Weighted Anderson clusters for a spin-(5/2, ½, ½) Heisenberg strip with three sites, four squares and eight hexagons per cell

Each cell n ∈ ℤ has spins aₙ, bₙ and cₙ of lengths 5/2, ½ and ½ (ħ = 1), and

H = Σₙ [aₙ·bₙ + aₙ·cₙ + aₙ·aₙ₊₁ + bₙ·bₙ₊₁ + bₙ·cₙ₊₁ + cₙ·aₙ₊₂].

Bound the ground-state energy per cell, e, by sharing each coupling among its copies in a finite cluster, equally and then optimally.

Gaps and percentage ranges come from the printed, rounded bounds, and the ranges are rounded outwards (lower ends down, upper ends up).

If the translates of K add up to H, then e is at least K's lowest level. All bounds are verified and rounded outwards. On the consecutive sites b₁, c₁, a₂, b₂, c₂, a₃ (written b₁…a₃), equal shares give

K = a₂·b₂ + a₂·c₂ + a₂·a₃ + b₁·b₂ + b₁·c₂ + c₁·a₃.

The lowest sectors of K begin at −13.7063 for total spin 0 (6 multiplets), −13.006 for 1 (14), −11.454 for 2 (16) and −8.987 for 3 (16). So e ≥ −13.707.

On c₁…c₃, equal shares give

K = (1/2) (a₂·b₂ + a₃·b₃ + a₂·c₂ + a₃·c₃) + a₂·a₃ + b₂·b₃ + b₂·c₃ + c₁·a₃.

The lowest sectors of K begin at −13.2801 for total spin ½ (20 multiplets), −12.422 for 3/2 (30), −10.764 for 5/2 (32) and −8.304 for 7/2 (31). So e ≥ −13.281.

The lowest multiplet has ⟨a₂·b₂⟩ = −1.362 and ⟨a₃·b₃⟩ = −1.392; ⟨a₂·c₂⟩ = −1.65 and ⟨a₃·c₃⟩ = −1.39. To first order, moving part of a positive coupling to a copy with a higher mean raises the level, though the joint optimum need not follow this for every copy. Optimizing and rounding gives

K = 0.25 a₂·b₂ + 0.75 a₃·b₃ + a₃·c₃ + a₂·a₃ + b₂·b₃ + b₂·c₃ + c₁·a₃.

The lowest sectors of K begin at −13.2143 for total spin ½, −13.2143 for 3/2, −11.790 for 5/2 and −9.298 for 7/2. So e ≥ −13.215. These shares leave c₂ out altogether. This cluster's −13.213 in the table below uses the shares before rounding.

Matrix-product states of bond dimension χ give e ≤ −11.282 (χ = 2), −11.546 (χ = 4), −11.686 (χ = 8), −11.736 (χ = 16), −11.750 (χ = 32) and −11.753 (χ = 48). For 8 of the 11 clusters tried, picked by their results, the table has the lower bound with equal shares, that level's total spin, and the bound with optimized shares. A gap is the distance to −11.753 as a fraction of |e| ≈ 11.753.

cluster | spins | states | equal shares | total spin | gap | optimized | gap | time
b₁…a₃ | 6 | 576 | −13.707 | 0 | 17% | −13.707 | 17% | 0.02 s
c₁…c₃ | 7 | 1152 | −13.281 | ½ | 13% | −13.213 | 12% | 0.07 s
a₁…a₃ | 7 | 3456 | −12.451 | 5/2 | 5.9% | −12.447 | 5.9% | 0.1 s
b₁…c₃ | 8 | 2304 | −13.123 | 1 | 12% | −13.108 | 12% | 0.2 s
a₁…b₃ | 8 | 6912 | −12.478 | 2 | 6.2% | −12.437 | 5.8% | 0.3 s
c₁…a₄ | 8 | 6912 | −12.280 | 3 | 4.5% | −12.266 | 4.4% | 0.2 s
b₁…a₄ | 9 | 13824 | −12.178 | 7/2 | 3.6% | −12.171 | 3.6% | 0.5 s
b₁…b₄ | 10 | 27648 | −12.206 | 3 | 3.9% | −12.164 | 3.5% | 2 s

So −12.164 ≤ e ≤ −11.753. The lower bound comes from the row b₁…b₄, whose shares are listed below. On c₁…c₃ optimizing gains 0.068. With the rest kept equal, reweighting aₙ·bₙ alone recovers 1% of the unrounded gain; aₙ·cₙ alone, 87% (separate gains need not add up).

On b₁…b₄, the rounded shares below, listed from left to right, prove e ≥ −12.164. At the optimum, some state of the lowest level gives all copies of a term one mean. The means are uncertified.

term | copies' means at equal shares | new shares | common mean at the optimum | trial state
aₙ·bₙ | −1.48, −1.34, −1.58 | 0.28, 0.65, 0.07 | −1.473 | −1.458
aₙ·cₙ | −1.47, −1.43 | 0.47, 0.53 | −1.443 | −1.411
aₙ·aₙ₊₁ | −7.21, −7.19 | 0.5, 0.5 | −7.157 | −6.903
bₙ·bₙ₊₁ | −0.31, −0.30, −0.33 | 0.31, 0.47, 0.22 | −0.317 | −0.304
bₙ·cₙ₊₁ | −0.29, −0.34 | 0.62, 0.38 | −0.318 | −0.286
cₙ·aₙ₊₂ | −1.46, −1.46 | 0.52, 0.48 | −1.455 | −1.393

The classical energy is −10.5, so fluctuations deepen it by 11.9 to 15.9%. Linear spin-wave theory gives −11.7192, above [−12.164, −11.753].

With coupling J on cₙ·aₙ₊₂, the cluster c₁…c₃ has these rounded best shares. The upper bounds use χ ≤ 16.

J | equal-share bound | shares of aₙ·bₙ | aₙ·cₙ | e ≥ | e ≤
0.25 | −12.155 | 0.5, 0.5 | 0.25, 0.75 | −12.132 | −10.764
0.5 | −12.490 | 0.5, 0.5 | 0.25, 0.75 | −12.458 | −11.070
1.5 | −14.118 | 0.25, 0.75 | 0, 1 | −14.031 | −12.452
2 | −14.971 | 0.25, 0.75 | 0, 1 | −14.873 | −13.204